Choosing moments to bound the energy of a nine-site piece of the triangular lattice in the attractive Hubbard model

The sites, with one orbital each, lie on a triangular grid:

 1   2   3   4
   5       6   7
         8   9

The 13 nearest-neighbour bonds are 1–2–3–4, 6–7, 8–9, 1–5, 2–5, 3–6, 4–6, 4–7, 6–8, 6–9 and 7–9. The Hamiltonian is H = −t Σ hᵢⱼ + U Σ nᵢ↑nᵢ↓, where hᵢⱼ = Σσ (c†ᵢσ cⱼσ + h.c.) hops along a bond. Here t = 1 and U = −4, so energies are in units of t.

E₀ is the lowest energy of this finite lattice model with seven electrons. Which of 12 families of constraints raise a lower bound on it most?

Bounds are rounded outwards (lower ones down, upper ones up). Unless stated otherwise, gaps and percentages come from the printed numbers.

The one-electron levels are −3.265, −2.137, −1, −0.198, 0.687, 1, 1.361, 1.552 and 2, so seven free electrons leave an open shell, with one in the orbital at −0.198, at a total of −13.00. With the interaction, the best determinant found gives E₀ ≤ −18.6635, and a Lanczos vector of spin 1/2 over 10,584 determinants gives E₀ ≤ −20.0444. Their difference, 1.3809, serves as the correlation energy.

A ground state chosen with total Sᶻ = ½ makes the matrix ⟨A†B⟩ positive semidefinite for A, B in any list of operators, and has ⟨A†(Σnᵢ − 7)⟩ = ⟨A†(Sᶻ − ½)⟩ = 0, so the least ⟨H⟩ under these conditions is a lower bound. The first list has 1, cᵢσ, nᵢ, nᵢ↑nᵢ↓, cᵢ↑cᵢ↓, the spins Sᵢ and their adjoints. Averaging over the symmetry (1↔5) leaves 398 unknown moments, and the bound is −25.0019, which up to rounding is the free value plus U for three pairs. No state has the optimal moments found. They make site 9 empty, single and double with probabilities p₀ = 0.599, p₁ = 0.002 and p₂ = 0.399, for which Cauchy–Schwarz limits √(⟨h₆₉⟩² + ⟨h₇₉⟩² + ⟨h₈₉⟩²) to √(8p₁)(√p₀ + √p₂) = 0.18, yet they have √(0.908² + 0.777² + 1.373²) = 1.82.

At site 2 the equations of motion are
  [c₂↑, H] = −c₁↑ − c₃↑ − c₅↑ − 4n₂↓c₂↑,
  [n₂↓c₂↑, H] = −4n₂↓c₂↑ − (n₂↓c₁↑ − S⁻₂c₁↓ + c†₁↓c₂↑c₂↓) − (n₂↓c₃↑ − S⁻₂c₃↓ + c†₃↓c₂↑c₂↓) − (n₂↓c₅↑ − S⁻₂c₅↓ + c†₅↓c₂↑c₂↓).
They suggest some of these 12 candidates, each taken together with adjoints, spin-rotated images and i ↔ j:
- Hubbard operators: nᵢ↓cᵢ↑ on the 9 sites
- bond hops: c†ᵢσ cⱼσ′ on the 13 bonds
- bond pairs: cᵢσ cⱼσ′ on the 13 bonds
- spin-dressed electrons: Sᶻᵢcⱼ↑ + S⁻ᵢcⱼ↓ on the 13 bonds
- charge-dressed electrons: nᵢcⱼ↑ on the 13 bonds
- pair-dressed holes: c†ⱼ↓cᵢ↑cᵢ↓ on the 13 bonds
- assisted hops: Σσ (nᵢ,−σ − ½)c†ᵢσ cⱼσ on the 13 bonds
- spin-dressed Hubbard operators: Sᶻᵢ(nⱼ↓ − ½)cⱼ↑ + S⁻ᵢ(nⱼ↑ − ½)cⱼ↓ on the 13 bonds
- distant charge dressings: nᵢcₖ↑ on the 10 pairs i, k two bonds apart
- distant pair dressings: c†ₖ↓cᵢ↑cᵢ↓ on the 10 pairs i, k two bonds apart
- two-site density matrices: ρ ⪰ 0 on the 13 bonds
- three-site density matrices: ρ ⪰ 0 on the 18 connected triples

Each round tries every candidate left. The table gives the share of the remaining gap that it closes, and the best is kept. A row ends when its family is kept, and too large means over 3500 moments. Nothing tried in round 3 reaches 2%, so we stop there. Figures for sets whose bounds aren't printed use unrounded values.

candidate | round 1 | round 2 | round 3
Hubbard operators | 80%
bond hops | 79% | 21% | too large
bond pairs | 0% | 0% | too large
spin-dressed electrons | 56% | 19% | too large
charge-dressed electrons | 0% | 35% | too large
pair-dressed holes | 0% | 33% | too large
assisted hops | 52% | 2% | too large
spin-dressed Hubbard operators | 11% | 9% | too large
distant charge dressings | 0% | 17% | too large
distant pair dressings | 0% | 14% | too large
two-site density matrices | 50% | 14% | 0%
three-site density matrices | 76% | 54%

round | added | moments | largest block | seconds for the kept set | E₀ ≥ | gap/correlation energy
1 | Hubbard operators | 570 | 23 | 0.1 | −21.0320 | 72%
2 | three-site density matrices | 3306 | 23 | 20 | −20.5034 | 33%

The charge-dressed electrons work together with the Hubbard operators: they raise the bound by under 0.001 in round 1, but by 0.348 in round 2. Once the Hubbard operators are in, the gain from bond hops falls from 3.909 to 0.203.

Here are some uncertified moments of the optima found, beside the symmetry-averaged trial state's. Spin correlations are left out where the energy needn't fix them yet.

moment | round 1 | round 2 | trial state
⟨n₁⟩ | 0.701 | 0.667 | 0.696
⟨n₂⟩ | 0.817 | 0.810 | 0.769
⟨n₃⟩ | 0.947 | 0.993 | 1.073
⟨n₄⟩ | 0.782 | 0.803 | 0.787
⟨n₆⟩ | 0.652 | 0.641 | 0.576
⟨n₁↑n₁↓⟩ | 0.238 | 0.223 | 0.226
⟨n₂↑n₂↓⟩ | 0.277 | 0.255 | 0.235
⟨n₃↑n₃↓⟩ | 0.352 | 0.348 | 0.366
⟨n₄↑n₄↓⟩ | 0.268 | 0.263 | 0.233
⟨n₆↑n₆↓⟩ | 0.175 | 0.163 | 0.130
⟨h₁₂⟩ | 0.982 | 0.966 | 0.988
⟨h₁₅⟩ | 1.131 | 1.072 | 1.149
⟨h₂₃⟩ | 0.847 | 0.969 | 0.834
⟨h₃₄⟩ | 0.942 | 0.935 | 0.985
⟨h₃₆⟩ | 0.709 | 0.709 | 0.653
⟨S₁·S₂⟩ | – | −0.060 | −0.064
⟨S₁·S₅⟩ | – | −0.073 | −0.081
⟨S₂·S₃⟩ | – | −0.063 | −0.041
⟨S₃·S₄⟩ | – | −0.046 | −0.051

The mean occupations per one-electron orbital, each rounded on its own, are:

level | round 1 | round 2 | trial state
−3.265 | 1.943 | 1.937 | 1.896
−2.137 | 1.842 | 1.829 | 1.826
−1.000 | 1.557 | 1.618 | 1.765
−0.198 | 0.994 | 1.012 | 0.954
0.687 | 0.308 | 0.211 | 0.159
1.000 | 0.135 | 0.131 | 0.122
1.361 | 0.109 | 0.133 | 0.114
1.552 | 0.068 | 0.062 | 0.073
2.000 | 0.044 | 0.067 | 0.091

With the multipliers checked in interval arithmetic, the families kept give −20.5034 ≤ E₀ ≤ −20.0444. For other values of U, here is the bracket with the first list and Hubbard operators, and the share of it that one more family closes. Families that would need 1800 moments or more in the original model are left out.

U | −8 | −2 | 1 | 2 | 4 | 8 | 16
E₀ ≤ | −29.819 | −16.090 | −11.797 | −10.805 | −9.359 | −7.792 | −6.579
E₀ ≥ | −31.435 | −16.485 | −11.888 | −11.085 | −10.010 | −8.821 | −7.809
bond hops | 10% | 30% | 23% | 23% | 20% | 15% | 12%
bond pairs | 0% | 0% | 0% | 0% | 0% | 0.1% | 1%
spin-dressed electrons | 16% | 30% | 60% | 63% | 64% | 63% | 61%
charge-dressed electrons | 32% | 45% | 42% | 35% | 26% | 22% | 24%
pair-dressed holes | 31% | 37% | 26% | 20% | 15% | 11% | 8%
assisted hops | 4% | 1% | 0.3% | 1% | 6% | 14% | 25%
spin-dressed Hubbard operators | 6% | 13% | 16% | 17% | 20% | 26% | 37%
distant charge dressings | 15% | 23% | 22% | 18% | 15% | 13% | 13%
distant pair dressings | 13% | 20% | 19% | 15% | 12% | 9% | 7%
two-site density matrices | 20% | 14% | 3% | 4% | 9% | 18% | 25%